An electron in a tetragonal nanocrystal with 16 facets

In nm, the crystal is cut out by x + z ≤ 4 and x + y + z ≤ 6, with their images under all sign changes and the exchange of x and y. Bound the lowest eigenvalue λ of the continuum −∇² with hard walls, and the confinement energy 38.1λ/m meV for an effective mass of m = 0.25 electron masses.

Bounds are rounded outwards (lower ones down, upper ones up). Gaps, percentages and energies in meV come from the printed bounds.

facet | copies | corners | area | distance from (0, 0, 0) | copies×area/distance
x + z = 4 | 8 | (4, −2, 0), (4, 2, 0), (2, 2, 2), (0, 0, 4), (2, −2, 2) | 12√2 | 2√2 | 48
x + y + z = 6 | 8 | (4, 2, 0), (2, 4, 0), (2, 2, 2) | 2√3 | 2√3 | 8

The volume is 128 + 32 = 160, and a ball of that volume has a lower level (Faber–Krahn), so λ ≥ 0.8701. A trial state that is constant on scaled copies of the surface gives λ ≤ π²Σ(area/distance)/(3×volume) ≈ π²×56.000/(3×160.00), at most 1.152.

The section at height z or −z has the area S = 56 − 24z + 2z² for 0 ≤ z ≤ 2 and 64 − 32z + 4z² for 2 ≤ z ≤ 4. By Faber–Krahn in the plane it costs at least V = (2.4048255…)²π/S, so the lowest level of −f″ + Vf is a lower bound. With each slab's least V, integrate −f″ + Vf = 0.761f downwards from f(4) = 0:

down to z | largest S | V ≥ | −f′/f
3.75 | 0.2500 | 72.6 | 8.72
3.5 | 1.000 | 18.1 | 4.55
3.25 | 2.250 | 8.07 | 3.08
3 | 4.000 | 4.54 | 2.31
2.75 | 6.250 | 2.90 | 1.82
2.5 | 9.000 | 2.01 | 1.47
2.25 | 12.25 | 1.48 | 1.21
2 | 16.00 | 1.13 | 1.00
1.75 | 20.13 | 0.902 | 0.829
1.5 | 24.50 | 0.741 | 0.683
1.25 | 29.13 | 0.623 | 0.553
1 | 34.00 | 0.534 | 0.436
0.75 | 39.13 | 0.464 | 0.325
0.5 | 44.50 | 0.408 | 0.219
0.25 | 50.13 | 0.362 | 0.112
0 | 56.00 | 0.324 | 0.0015

With no node and f still growing at the middle, λ ≥ 0.761. Among states even under x → −x, y → −y and z → −z, Liu's Crouzeix–Raviart bound (9530 faces) puts the first two levels above 0.917 and 2.51. Given the second, Lehmann–Goerisch turns each Ritz upper bound into a lower one, here with polynomials on 48 tetrahedra:

degree | functions | lower | upper | gap/upper | time
2 | 69 | 0.957 | 0.976 | 1.9% | 10 ms
3 | 225 | 0.96407 | 0.96471 | 0.066% | 30 ms
4 | 526 | 0.964301 | 0.964396 | 0.0099% | 50 ms
6 | 1755 | 0.964343 | 0.964358 | 0.0016% | 0.3 s

With 0.964343 ≤ λ ≤ 0.964358, the energy is 146.965 to 146.969 meV, of which Faber–Krahn proves 90% and the slices 79%. The lowest level that is odd under x → −x lies in [1.84561, 1.84604], by the same method, so it is 134.30 to 134.38 meV higher. The lowest level that is odd under z → −z lies in [2.14105, 2.14158], by the same method, so it is 179.32 to 179.42 meV higher.